Quenched free energy of a disordered copolymer at an interface

A directed polymer runs through four layers, and at each step stays, with weight x, or moves to an adjacent one. The new monomer gains the weight u in the first two layers or v in the last two. Steps are independently of type A with (u, v) = (1, 4) or B with (u, v) = (4, 1), equally likely, and x = 2 throughout. Bound γ = lim ⟨ln Z⟩/N = −βf per step.

Bounds are rounded outwards (lower ones down, upper ones up), as are the least and greatest ratios below. Gaps come from the printed numbers.

The state is the layer. From the old state (row) to the new (column), the transfer matrices are A = [2 1 0 0; 1 2 4 0; 0 1 8 4; 0 0 4 8] and B = [8 4 0 0; 4 8 1 0; 0 4 2 1; 0 0 1 2].

By Jensen, averaging Z itself bounds γ from above: (1/2)A + (1/2)B = [10 5 0 0; 5 10 5 0; 0 5 10 5; 0 0 5 10]/2 has the characteristic polynomial 16λ⁴ − 320λ³ + 2100λ² − 5000λ + 3125 and top eigenvalue (25 + 5√5)/4 ≈ 9.0451, so γ ≤ 2.2023. Multiplying each type's matrix by some c > 0 only adds ⟨ln c⟩ to γ, but can improve this annealed bound (Morita). Here that gains nothing. Such weights on runs of 2, 3 and 4 steps give 2.1826, 2.1783 and 2.17679. From below, ln Z is convex in the entries' logarithms, so each entry may be replaced by its geometric mean: [4 2 0 0; 2 4 2 0; 0 2 4 2; 0 0 2 4] has eigenvalue 7.2361, and γ ≥ 1.9790.

End the product of matrices with the column e = (1, 1, 4, 1), which doesn't change γ. A step M after the k steps W multiplies Z by a weighted mean of the ratios of WMe's components to We's, whatever came earlier. So the mean logarithms of the least and greatest ratio bound γ.
k = 0: Ae = (3, 19, 37, 24): 3 to 24; Be = (12, 16, 13, 6): 13/4 to 16. So (1/2) ln 3 + (1/2) ln(13/4) ≤ γ ≤ (1/2) ln 24 + (1/2) ln 16, or 1.138 ≤ γ ≤ 2.976.
k = 1: AAe = (25, 189, 411, 340): 25/3 to 85/6; ABe = (40, 96, 144, 100): 144/37 to 40/3; BAe = (100, 201, 174, 85): 25/3 to 85/6; BBe = (160, 189, 96, 25): 25/6 to 40/3. So (1/2) ln(25/3) + (1/4) ln(144/37) + (1/4) ln(25/6) ≤ γ ≤ (1/2) ln(85/6) + (1/2) ln(40/3), or 1.756 ≤ γ ≤ 2.621.
k = 2: AAAe = (239, 2047, 4837, 4364): 239/25 to 1091/85; AABe = (176, 808, 1648, 1376): 4.009 to 176/25; ABAe = (401, 1198, 1933, 1376): 401/40 to 344/25; ABBe = (509, 922, 1057, 584): 146/25 to 509/40; BAAe = (956, 2023, 1918, 1091): 239/25 to 1091/85; BABe = (704, 1072, 772, 344): 344/85 to 176/25; BBAe = (1604, 2182, 1237, 344): 401/40 to 344/25; BBBe = (2036, 2248, 973, 146): 146/25 to 509/40. The unrounded ratios give 1.930 ≤ γ ≤ 2.418.
k = 3: AAAAe = (2525, 23681, 58199, 54260): 10.564 to 12.434; AAABe = (1160, 8384, 19496, 17600): 4.030 to 4.854; AABAe = (2000, 10529, 22166, 18740): 125/11 to 13.620; AABBe = (1940, 6581, 11714, 8900): 6.468 to 485/44; ABAAe = (3935, 12674, 21731, 16400): 9.812 to 1025/86; ABABe = (2480, 5936, 8624, 5840): 365/86 to 6.185; ABBAe = (5390, 10916, 13454, 7700): 10.589 to 13.185; ABBBe = (6320, 10424, 10616, 5060): 8.664 to 12.417; BAAAe = (10100, 22169, 22226, 13565): 10.564 to 12.434; BAABe = (4640, 8816, 7904, 4400): 4.032 to 4.854; BABAe = (8000, 13121, 10034, 4685): 125/11 to 13.620; BABBe = (7760, 10469, 6386, 2225): 6.468 to 485/44; BBAAe = (15740, 21926, 13019, 4100): 9.812 to 1025/86; BBABe = (9920, 12164, 6176, 1460): 365/86 to 6.185; BBBAe = (21560, 25109, 11546, 1925): 10.589 to 13.185; BBBBe = (25280, 27101, 11084, 1265): 8.664 to 12.417. The unrounded ratios give 2.037 ≤ γ ≤ 2.314.

Gaps are relative to the plain annealed bound's excess over the last row's midpoint, 0.0262.
k | sequences | γ ≥ | γ ≤ | gap | time
3 | 16 | 2.037 | 2.314 | 1057% | <0.01 s
4 | 32 | 2.096 | 2.256 | 611% | <0.01 s
5 | 64 | 2.130 | 2.222 | 351% | <0.01 s
6 | 128 | 2.149 | 2.203 | 206% | <0.01 s
7 | 256 | 2.161 | 2.192 | 118% | <0.01 s
8 | 512 | 2.167 | 2.185 | 69% | <0.01 s
10 | 2,048 | 2.1732 | 2.1790 | 22% | 0.01 s
12 | 8,192 | 2.1751 | 2.1770 | 7.3% | 0.05 s
14 | 32,768 | 2.17575 | 2.17638 | 2.4% | 0.2 s
16 | 131,072 | 2.17595 | 2.17617 | 0.84% | 0.7 s
18 | 524,288 | 2.176027 | 2.176096 | 0.26% | 3 s

The periodic chain AB = [20 16 1 0; 16 36 10 4; 4 40 21 16; 0 16 16 20] grows at 2.0545 per step, below γ. Long pure stretches, with eigenvalues 12.2028 and 12.2028, give 2.5017, above γ.